A moment hierarchy for spins 1/2 on a polyhedron of 12 triangles and 12 quadrilaterals

All 20 sites have spin s = 1/2. H = Σ J Sᵢ·Sⱼ over 42 bonds:
J = 1 on the path 1–2–…–20, 1–7, 1–13, 2–4, 2–14, 2–15, 3–6, 3–7, 4–16, 5–9, 5–16, 6–9, 7–12, 8–10, 8–12, 9–17, 10–18, 11–13, 11–18, 13–19, 14–19, 15–20, 16–20, 18–20
It has 1,048,576 states and 12 site symmetries. Enclose its ground-state energy E₀.

Bounds are rounded outwards (lower ones down, upper ones up). Gaps and percentages come from the printed bounds.

Luttinger–Tisza. As a matrix, J + diag(μ) ⪰ 0 for μ = 3 on {1,2,7,9,13,16,17,18} and 2 on {3,4,5,6,8,10,11,12,14,15,19,20}. Then H + ½Σ μSᵢ² is a sum of squares, and E₀ ≥ −½Σ μ s(s+1) = −½(8×3×0.75 + 12×2×0.75) ≥ −18.0000. With s² instead, unentangled states have ⟨H⟩ ≥ −6.0000.

Or split H into solvable pieces and their symmetry images, and add up the minima. S(A) sums the spins on the sites A:
  S₁·S(2,7,13) ≥ −(1/2)×(3/2 + 1) = −1.25; likewise S₁₇·S(9,16,18)
  0.5 S(2,3,4)² ≥ 0.5×(1/2)×(3/2) = 0.375 [12 images]
Subtract the squares' s(s+1) terms, 18×0.75 = 13.5. So E₀ ≥ −2×1.25 + 12×0.375 − 13.5 = −11.5. Luttinger–Tisza's optimum would make S₁·S(2,7,13) ≈ −2.2, below its minimum.

From above, couple spins of sizes a and b to c (a ⊗ b → c), step by step. In a coupled state Sᵢ acts as gᵢS(A) (projection theorem), with g = 1 at first. Joining A to B adds the energy K times the product S(A)·S(B), where K = Σ J gᵢgⱼ over the bonds between them:
  Align S(1,14) to 1: g = 1/2.
  Align S(2,13) to 1: g = 1/2.
  Align S(3,5) to 1: g = 1/2.
  Align S(4,6) to 1: g = 1/2.
  Align S(9,18) to 1: g = 1/2.
  Align S(10,17) to 1: g = 1/2.
  S₁₁ with S₁₂, 1/2 ⊗ 1/2 → 0: product (0 − 0.75 − 0.75)/2 = −0.75, K = 1, energy −0.75.
  S₇ with S₈, 1/2 ⊗ 1/2 → 0: product (0 − 0.75 − 0.75)/2 = −0.75, K = 1, energy −0.75.
  S₁₅ with S₁₆, 1/2 ⊗ 1/2 → 0: product (0 − 0.75 − 0.75)/2 = −0.75, K = 1, energy −0.75.
  S₁₉ with S₂₀, 1/2 ⊗ 1/2 → 0: product (0 − 0.75 − 0.75)/2 = −0.75, K = 1, energy −0.75.
  S(9,18) with S(10,17), 1 ⊗ 1 → 0: product (0 − 2 − 2)/2 = −2, K = 4×1×(1/2)×(1/2) = 1, energy −2.
  S(3,5) with S(4,6), 1 ⊗ 1 → 0: product (0 − 2 − 2)/2 = −2, K = 4×1×(1/2)×(1/2) = 1, energy −2.
  S(1,14) with S(2,13), 1 ⊗ 1 → 0: product (0 − 2 − 2)/2 = −2, K = 4×1×(1/2)×(1/2) = 1, energy −2.
So E₀ ≤ −4×0.75 − 3×2 = −9, with S = 0.

Matrix-product states of spin 0 keeping 10, 30, 100 and 252 multiplets (3 s) certify E₀ ≤ −9.7928, −9.9058, −9.9196 and −9.9198. From below, minimize ⟨H⟩ over moments that obey ⟨O†O⟩ ≥ 0 for O in a growing span of operators, and two commutator conditions that any ground state meets. Quadratics are Sᵢ·Sⱼ, Sᵢ×Sⱼ and the symmetric traceless tensors SᵢᵃSⱼᵇ. Gaps are relative to the best trial energy, −9.9198:
  the identity and the 20 spins, which is Luttinger–Tisza with the best μ (26 moments, <0.1 s): E₀ ≥ −18.0000, gap 81%
  + quadratics on the 42 bonds (230 moments, 0.1 s): E₀ ≥ −11.4601, gap 16%
  + quadratics on 120 pairs within distance 2 (1145 moments, 1 s): E₀ ≥ −10.8564, gap 9.4%
  + quadratics on all 190 pairs (1342 moments, 3 s): E₀ ≥ −10.7086, gap 8.0%
  + ⟨[H, Sᵢ·Sⱼ×Sₖ]⟩ = 0 (1342 moments, 3 s): E₀ ≥ −10.6782, gap 7.6%
  + ⟨[O†, [H, O]]⟩ ≥ 0 (1342 moments, 14 s): E₀ ≥ −10.6029, gap 6.9%
So −0.53015 ≤ E₀/20 ≤ −0.49599. Entanglement gains at least −6 + 9.9198 = 3.9198, and the enclosure's width, 0.6831, is 17% of that.

The quadratics gain 7.2914 in reaching −10.7086. That bound falls to −10.9326 (3% of the gain lost) without Sᵢ·Sⱼ, falls to −10.9023 (3% of the gain lost) without Sᵢ×Sⱼ and falls to −10.7753 (under 1% of the gain lost) without the tensors.

Uncertified mean ⟨Sᵢ·Sⱼ⟩ in the last relaxation (trial state in brackets), for 79 of the 190 pairs:
  distance 1: −0.384 (−0.393) on 6 pairs like 1–2, −0.190 (−0.165) on 12 pairs like 2–3, −0.178 (−0.108) on 12 pairs like 2–4, −0.324 (−0.358) on 12 pairs like 3–4
  distance 2: 0.100 (0.090) on 6 pairs like 1–3, 0.053 (0.041) on 12 pairs like 1–4, 0.069 (0.153) on 12 pairs like 2–5
  distance 3: −0.076 (−0.117) on 6 pairs like 1–5
  distance 4: −0.011 (−0.087) on 1–17
The pieces' gap of 16% arises as the trial state's unrounded correlations give S₁·S(2,7,13) ≈ −1.18 against −1.25 and 0.5 S(2,3,4)² ≈ 0.49 against 0.375.

With ⟨H⟩ at most the trial energy, quadratics and commutators certify that in any ground state ⟨Sᵢ·Sⱼ⟩, averaged over the 12 pairs like 2–4, is in [−0.344, 0.02], which leaves its sign open. Likewise S(S+1) ≤ 6.5, so the total spin is at most 2.